Weighted Anderson clusters for a spin-(1, ½, ½) Heisenberg strip with three sites, one square and one pendant spin per cell

Each cell n ∈ ℤ has spins aₙ, bₙ and cₙ of lengths 1, ½ and ½ (ħ = 1), and

H = Σₙ [−aₙ·bₙ − aₙ·bₙ₊₁ − bₙ·aₙ₊₁ + 1.5 bₙ·cₙ].

Bound the ground-state energy per cell, e, by sharing each coupling among its copies in a finite cluster, equally and then optimally.

Gaps and percentage ranges come from the printed, rounded bounds, and the ranges are rounded outwards (lower ends down, upper ends up).

If the translates of K add up to H, then e is at least K's lowest level. All bounds are verified and rounded outwards. On the consecutive sites a₁, b₁, c₁, a₂, b₂ (written a₁…b₂), equal shares give

K = −(1/2) (a₁·b₁ + a₂·b₂) − a₁·b₂ − b₁·a₂ + (3/2) b₁·c₁.

For total spin 5/2, with a₁ + b₁, a₁ + b₁ + c₁ and a₁ + b₁ + c₁ + a₂ of lengths (½, 1, 2), (3/2, 1, 2), (3/2, 2, 2) or (3/2, 2, 3), the matrix is [[−1/24, 5√2/12, −5√2/12, √7/6], [5√2/12, −47/24, 1/3, √14/12], [−5√2/12, 1/3, −1/8, 0], [√7/6, √14/12, 0, 5/8]]. The sectors of K begin at −1.349 for total spin ½ (6 multiplets), −1.730 for 3/2 (7), −2.248 for 5/2 (4) and −1.125 for 7/2 (1). So e ≥ −2.248.

The lowest multiplet has ⟨a₁·b₁⟩ = 0.37 and ⟨a₂·b₂⟩ = 0.49. To first order, moving part of a negative coupling to a copy with a lower mean raises the level. Optimizing and rounding gives

K = −1.25 a₁·b₁ + 0.25 a₂·b₂ − a₁·b₂ − b₁·a₂ + 1.5 b₁·c₁.

For total spin 5/2, with a₁ + b₁, a₁ + b₁ + c₁ and a₁ + b₁ + c₁ + a₂ of lengths (½, 1, 2), (3/2, 1, 2), (3/2, 2, 2) or (3/2, 2, 3), the matrix is [[13/12, 5√2/12, −5√2/12, √7/6], [5√2/12, −47/24, 1/3, √14/12], [−5√2/12, 1/3, −3/8, √14/8], [√7/6, √14/12, √14/8, −1/4]]. The sectors of K begin at −1.946 for total spin ½, −2.131 for 3/2, −2.1831 for 5/2 and −1.125 for 7/2. The lowest is a root of 256λ⁴ + 384λ³ − 716λ² − 639λ + 198. So e ≥ −2.184. This cluster's −2.181 in the table below uses the shares before rounding.

Matrix-product states of bond dimension χ give e ≤ −2.078 (χ = 2), −2.101 (χ = 4) and −2.105 (χ = 8 to 48). For 9 of the 17 clusters tried, picked by their results, the table has the lower bound with equal shares, that level's total spin, and the bound with optimized shares. A gap is the distance to −2.105 as a fraction of |e| ≈ 2.105.

cluster | spins | states | equal shares | total spin | gap | optimized | gap | time
a₁…b₂ | 5 | 72 | −2.248 | 5/2 | 6.8% | −2.181 | 3.6% | 0.05 s
a₁…c₂ | 6 | 144 | −2.152 | 2 | 2.2% | −2.152 | 2.2% | 0.02 s
a₁…a₃ | 7 | 432 | −2.144 | 3 | 1.9% | −2.124 | 0.90% | 0.07 s
b₁…c₃ | 8 | 576 | −2.168 | 2 | 3.0% | −2.145 | 1.9% | 0.1 s
a₁…b₃ | 8 | 864 | −2.178 | 7/2 | 3.5% | −2.124 | 0.90% | 0.1 s
c₁…a₄ | 8 | 864 | −2.144 | degenerate | 1.9% | −2.124 | 0.90% | 0.1 s
a₁…c₃ | 9 | 1728 | −2.134 | 3 | 1.4% | −2.122 | 0.81% | 0.3 s
a₁…a₄ | 10 | 5184 | −2.128 | 4 | 1.1% | −2.117 | 0.57% | 0.4 s
a₁…b₄ | 11 | 10368 | −2.155 | 9/2 | 2.4% | −2.117 | 0.57% | 1 s

So −2.117 ≤ e ≤ −2.105. The lower bound comes from the row a₁…a₄, by a separate certificate that is not printed. Optimized, a₁…a₃ already beats the −2.128 of ten spins with equal shares. The cluster b₁…c₃, which cuts a₁·b₁, a₀·b₁, a₁·b₂ on the left and a₃·b₄, b₃·a₄ on the right, leaves an optimized gap of 0.040, which is 2.1 times the 0.019 of a₁…b₃, which cuts a₀·b₁, b₀·a₁ on the left and a₃·b₄, b₃·a₄, b₃·c₃ on the right. On a₁…c₃ optimizing gains 0.012. With the rest kept equal, reweighting aₙ·bₙ, aₙ·bₙ₊₁ and bₙ·aₙ₊₁ alone recovers 38% of the unrounded gain; bₙ·cₙ alone, 60% (separate gains need not add up).

On a₁…b₄, the rounded shares below, listed from left to right, prove e ≥ −2.123. This cluster's −2.117 in the table above uses the shares before rounding. At the optimum, some state of the lowest level gives all copies of a term one mean. The means are uncertified.

term | copies' means at equal shares | new shares | common mean at the optimum | trial state
aₙ·bₙ | 0.40, 0.44, 0.44, 0.50 | −0.09, −0.49, −0.45, 0.03 | 0.453 | 0.453
aₙ·bₙ₊₁ | 0.45, 0.44, 0.50 | −0.42, −0.55, −0.03 | 0.455 | 0.449
bₙ·aₙ₊₁ | 0.41, 0.45, 0.45 | −0.2, −0.43, −0.37 | 0.453 | 0.449
bₙ·cₙ | −0.59, −0.52, −0.51 | 0.14, 0.67, 0.69 | −0.503 | −0.504

The classical energy is −1.875, so fluctuations deepen it by 12.2 to 13.0%. Linear spin-wave theory gives −2.0438, above [−2.117, −2.105].

With coupling J on bₙ·cₙ, the cluster a₁…b₂ has these rounded best shares. The upper bounds use χ ≤ 16.

J | equal-share bound | shares of aₙ·bₙ | e ≥ | e ≤
0.375 | −1.645 | −1.25, 0.25 | −1.639 | −1.616
0.75 | −1.824 | −1.25, 0.25 | −1.802 | −1.760
2.25 | −2.727 | −1.25, 0.25 | −2.620 | −2.508
3 | −3.235 | −1.2, 0.2 | −3.099 | −2.950